A one-dimensional complex A₃B with contact forces

The real line holds three bosons A of mass 2 and charge −1 and one particle B of mass 9 and charge 4. H = Σpᵢ²/2mᵢ + Σgᵢⱼδ(xᵢ − xⱼ) over six pairs (ħ = 1), with the charges' products g(AA) = 1 and g(AB) = −4. Is A₃B stable, and where is the bottom E of its spectrum?

Decimal bounds, including those on the margin of stability, are rounded outwards (lower ones down, upper ones up). Percentages come from the printed bounds.

A pair of reduced mass μ has the cusp exp(−κ|x|), with κ = −μg: κ(AA) = −1 × 1 = −1 and κ(AB) = 4 × 18/11 = 72/11. So AB is bound at −½ × 72/11 × 4 = −144/11.

Hall–Post: the internal kinetic energy is the sum of the pairs' relative ones with weights (mᵢ + mⱼ)/15, and each weight divides that pair's energy. Dropping the AA repulsion leaves E ≥ −3 × (144/11)/(11/15) = −6480/121 ≥ −53.5538.

Barta: E is at least the least Hψ/ψ of any positive ψ. The product ψ of the six cusps cancels every δ, and decays in each gap at the rate a = Σκ of the pairs spanning it. With vᵢ = −∂ᵢ ln ψ/mᵢ, the two orderings up to reflection have
ordering | a | v | Hψ/ψ = −Σ½mv² | probability
AAAB | 50/11, 122/11, 216/11 | −25/11, −36/11, −47/11, 24/11 | −625/121 − 1296/121 − 2209/121 − 2592/121 = −6722/121 | 25/133
AABA | 50/11, 122/11, 50/11 | −25/11, −36/11, 8/11, 25/11 | −625/121 − 1296/121 − 288/121 − 625/121 = −2834/121 | 108/133
The least value, in AAAB, proves E ≥ −6722/121 ≥ −55.5538. The probabilities go as 1/Πa, and averaging gives E ≤ −43102/1463 ≤ −29.4613.

The v need not be a gradient. Squaring ∂ᵢ + mᵢvᵢ proves E ≥ −max Σ½mv² whenever the separation speeds of two neighbours, before and after their exchange, add up to at least −2g: −2 for AA and 8 for AB. The optimum rounds to this, with v reversed and negated in mirror images.
ordering | v | Σ½mv²
AAAB | −1.43, −2.43, −3.43, 1.62 | 31.5245
AABA | −2.46, −3.46, 0.54, 3.49 | 31.5155
In AABA, for instance, AA has 2 × (−1) = −2, AB has 4 + 4 = 8 with ABAA and BA has 2.95 + 5.05 = 8 with AAAB. Hence E ≥ −31.5245.

For an upper bound, let the rate in a gap depend freely on the two groups that it separates: a = 5.4 for A–A₂B, 17.8 for B–A₃ and 11.5 for A₂–AB.
ordering | probability | v | Σ½mv² | contacts Σga
AAAB | 0.2328 | −2.7, −3.05, −3.15, 89/45 | 44.12 | 5.4 + 11.5 − 71.2 = −54.3
AABA | 0.7672 | −2.7, −3.05, 61/90, 2.7 | 25.95 | 5.4 − 46 − 21.6 = −62.2
The unrounded entries give E ≤ −30.1828, and sums of 3, 8 and 24 such functions, with identical particles told apart and then symmetrized, give −30.4997, −30.6175 and −30.6471 (0.86 s).

Against E ≤ −30.6471, relative gaps are 75% for Hall–Post, 81% for Barta and 2.8% for the unrounded v, whose bound is −31.5185 (5 ms). Dropping the AA repulsion lowers that to −39.887. Uncertified, the optimum's multipliers (and the trial state) give probability 0.676 (0.734) to AABA and 0.324 (0.266) to AAAB, while ⟨δ⟩ is 2.25 (2.56) for AA and 5.82 (5.75) for AB.

The same bound on the fragments gives thresholds of at least −23.4784 for A + A₂B, −144/11 for A₂ + AB and 0 for B + A₃. So A₃B is stable, by at least 7.1687, or about 23% of |E|.